Lattice gas on the maple-leaf lattice, with a hard core, V₁′, V₁″, V₂ and V₂′

The infinite maple-leaf lattice consists of the integer points (x, y) with x + 3y not divisible by 7, with metric R² = x² + xy + y². Each site has an occupation n = 0 or 1, and H = Σ V nᵢnⱼ, counting each pair once, with couplings labelled by symmetry class. No two particles may form a pair of class 1.

class | R² | example | pairs per site
1 | 1 | (1,0) to (2,0) | 1
1′ | 1 | (1,0) to (0,1) | 1
1″ | 1 | (0,1) to (1,1) | 1/2
2 | 3 | (−1,0) to (0,1) | 1
2′ | 3 | (2,0) to (0,1) | 1

Bound the least energy per site E₀ at each density θ from 0 to close packing, for (V₁′, V₁″, V₂, V₂′) = (−5, 3, 4, 1), (20, 21, −9, 12), (4, 4, 1, 1) and (20, 21, 3, 4).

With spatial averages θ = ⟨n⟩ and P = ⟨nᵢnⱼ⟩, the energy per site is E = V₁′P₁′ + (1/2)V₁″P₁″ + V₂P₂ + V₂′P₂′. An inequality that holds in every state of a small cluster can be averaged over all the cluster's symmetry images. That makes it a linear constraint on these moments in any configuration, periodic or not. Below, a, b, c, … are the values on a cluster's sites, in order, and brackets give the classes of their pairs. Coexisting domains of two structures attain the chord between their points (θ, E). Kanamori's method proves a chord to be E₀ by writing E minus the chord as a sum of nonnegative terms.

For (−5, 3, 4, 1), E = −5P₁′ + (3/2)P₁″ + 4P₂ + P₂′. A search of periodic cells suggests these structures, with moments (θ, P₁′, P₁″, P₂, P₂′):
I: the empty lattice; (0, 0, 0, 0, 0); E = 0
II: particles only where 3x − 5y ≡ 1, 2, 10, 11, 19, 20, 25, 26, 29, 41, 44, 45 mod 49 (42-site cell); (2/7, 1/7, 0, 0, 0); E = −5/7
III: particles only where 2x − y ≡ 1, 5 mod 7 (6-site cell); (1/3, 1/6, 0, 0, 1/6); E = −2/3

On the triangle a (1,0), b (−1,1), c (0,1) [ac, bc in class 1′; ab in 2], the integer N = a+b−c has ⟨N⟩ = θ and ⟨N²⟩ = 3θ − 4P₁′ + 2P₂, so N(N−1) ≥ 0 gives L₁ = θ − 2P₁′ + P₂ ≥ 0.
Chord I–II is exact, as E + (5/2)θ = (5/2)L₁ + (3/2)P₁″ + (3/2)P₂ + P₂′ ≥ 0.
On the rhombus a (1,0), b (2,0), c (0,1), d (1,1) [ab, ad, bd excluded; ac in 1′; cd in 1″; bc in 2′], N = a+b+c+d has ⟨N⟩ = 4θ and ⟨N²⟩ = 4θ + 2P₁′ + 2P₁″ + 2P₂′, so (N−1)(N−2) ≥ 0 gives L₂ = 1 − 4θ + P₁′ + P₁″ + P₂′ ≥ 0.
Chord II–III is exact, as E − (θ − 1) = 3L₁ + L₂ + (1/2)P₁″ + P₂ ≥ 0.
On (1,0), (2,0), (1,1) [all pairs excluded], only one particle fits, so L₃ = 1 − 3θ ≥ 0.
Also 1/3 − θ = (1/3)L₃, so III is close-packed.

So at chemical potential μ the ground state has θ = 2/7 for −5/2 < μ < 1. A linear program at fixed θ also bounds E₀, starting from the range that the one-site moment leaves each term alone (Fréchet's inequalities). The table gives its bound at the θ of II and III as larger clusters are admitted, and the worst gap there, relative to |E| = 5/7 of II.

θ | 2/7 | 1/3 | gap
each term alone (Fréchet) | −10/7 | −5/3 | 140%
plus L on ≤ 3 sites | −5/7 | −5/6 | 23%
plus L on ≤ 4 sites | −5/7 | −2/3 | 0

For (20, 21, −9, 12), E = 20P₁′ + (21/2)P₁″ − 9P₂ + 12P₂′. The candidates are:
I: θ = 0, E = 0
IV: particles only where x − 4y ≡ 3, 6, 12 mod 21 (18-site cell); (1/6, 0, 0, 1/6, 0); E = −3/2
V: particles only where 2x − y ≡ 1, 6, 10, 18 mod 21 (18-site cell); (2/9, 0, 0, 1/9, 0); E = −1
VI: particles only where x − 4y ≡ 1, 3, 4, 6, 12, 16 mod 21 (18-site cell); (1/3, 0, 1/3, 1/3, 0); E = 1/2

On (−1,0), (0,1) [in class 2], L₄ = ⟨b(1−a)⟩ = θ − P₂ ≥ 0.
Chord I–IV is exact, as E + 9θ = 9L₄ + 20P₁′ + (21/2)P₁″ + 12P₂′ ≥ 0.
On (0,1), (2,1), (0,2) [ac excluded; bc in 2; ab in a further class 3′, with R² = 4], (a−b+c)(a−b+c−1) ≥ 0 gives θ − P₂ − P₃′ ≥ 0. On a (2,−1), b (1,0), c (2,0), d (0,1), e (1,1), f (2,1) [bc, be, ce excluded; ac, bd, ef in 1′; ab, cf, de in 1″; ae, bf, cd in 2′; ad, af, df in 3′], N = a+b+c+d+e+f has ⟨N⟩ = 6θ and ⟨N²⟩ = 6θ + 6P₁′ + 6P₁″ + 6P₂′ + 6P₃′, so (N−1)(N−2) ≥ 0 gives 1 − 6θ + 3P₁′ + 3P₁″ + 3P₂′ + 3P₃′ ≥ 0. Adding these two with weights 3 and 1 cancels P₃′ and leaves L₅ = 1 − 3θ + 3P₁′ + 3P₁″ − 3P₂ + 3P₂′ ≥ 0.
Chord IV–V is exact, as E − (9θ − 3) = 3L₅ + 11P₁′ + (3/2)P₁″ + 3P₂′ ≥ 0.
On a (1,0), b (2,0), c (0,1), d (1,1), e (2,1), f (0,2), add these lines, whose means follow the arrows:
  −(a + b + c + d) → −4θ
  ac + de → 2P₁′
  be + cd → 2P₁″
  −ef → −P₂
  ae + bc → 2P₂′
Over 24 allowed states the least sum is −1, so L₆ = 1 − 4θ + 2P₁′ + 2P₁″ − P₂ + 2P₂′ ≥ 0.
Chord V–VI is exact, as E − ((27/2)θ − 4) = (5/2)L₅ + (3/2)L₆ + (19/2)P₁′ + (3/2)P₂′ ≥ 0.
So θ = 1/6 for −9 < μ < 9 and θ = 2/9 for 9 < μ < 27/2.

For (4, 4, 1, 1), E = 4P₁′ + 2P₁″ + P₂ + P₂′. The candidates are:
I: θ = 0, E = 0
VII: particles only at (0,−1), (2,−1), (0,1), (2,1), (0,3), (0,5), with periods (6,−2), (2,4) (24-site cell); (1/4, 0, 0, 0, 0); E = 0
VIII: particles only at (2,−2), (4,−2), (−2,−1), (0,−1), (2,0), (−2,1), (0,1), (3,1), (−1,3), (2,3), (4,3), (0,4), with periods (7,0), (0,7) (42-site cell); (2/7, 0, 0, 0, 1/7); E = 1/7
IX: particles only where 2x − y ≡ 1, 5, 9, 13 mod 14 (12-site cell); (1/3, 0, 1/6, 0, 1/6); E = 1/2

Chord I–VII is exact, as E = 4P₁′ + 2P₁″ + P₂ + P₂′ ≥ 0.
Chord VII–VIII is exact, as E − (4θ − 1) = L₂ + 3P₁′ + P₁″ + P₂ ≥ 0.
On a (1,0), b (0,1), c (1,1), d (2,1), e (0,2) [ac, be excluded; ab, ce in 1′; bc in 1″; de in 2; ad in 2′], L₇ = ⟨a(1−d)(1−e) + de(1−a) + (1−a)(1−b)(1−c)(1−e)⟩ = 1 − 3θ + 2P₁′ + P₁″ + P₂ − P₂′ ≥ 0.
Chord VIII–IX is exact, as E − ((15/2)θ − 2) = (3/2)L₂ + (1/2)L₇ + (3/2)P₁′ + (1/2)P₂ ≥ 0.
So θ = 1/4 for 0 < μ < 4 and θ = 2/7 for 4 < μ < 15/2. At θ = 1/3 the linear program's bound, with Fréchet's inequalities always kept, drops from 1/2 to 1/4 without L₂ and 1/3 without L₇. No other single L matters there.

For (20, 21, 3, 4), E = 20P₁′ + (21/2)P₁″ + 3P₂ + 4P₂′. The candidates are:
I: θ = 0, E = 0
VII: θ = 1/4, E = 0
VIII: θ = 2/7, E = 4/7
X: particles only where x − y ≡ 0 mod 3 (18-site cell); (1/3, 0, 0, 1/3, 1/3); E = 7/3

Chord I–VII is exact, as E = 20P₁′ + (21/2)P₁″ + 3P₂ + 4P₂′ ≥ 0.
Chord VII–VIII is exact, as E − (16θ − 4) = 4L₂ + 16P₁′ + (13/2)P₁″ + 3P₂ ≥ 0.
Chord VIII–X is exact, as E − (37θ − 10) = 7L₂ + 3L₇ + 7P₁′ + (1/2)P₁″ ≥ 0.
So θ = 1/4 for 0 < μ < 16 and θ = 2/7 for 16 < μ < 37. At θ = 1/3 the linear program's bound drops from 7/3 to 29/24 without L₂ and 4/3 without L₇. No other single L matters there.

The searches whose results were kept took 0.1 s, with candidate clusters and inequalities already listed.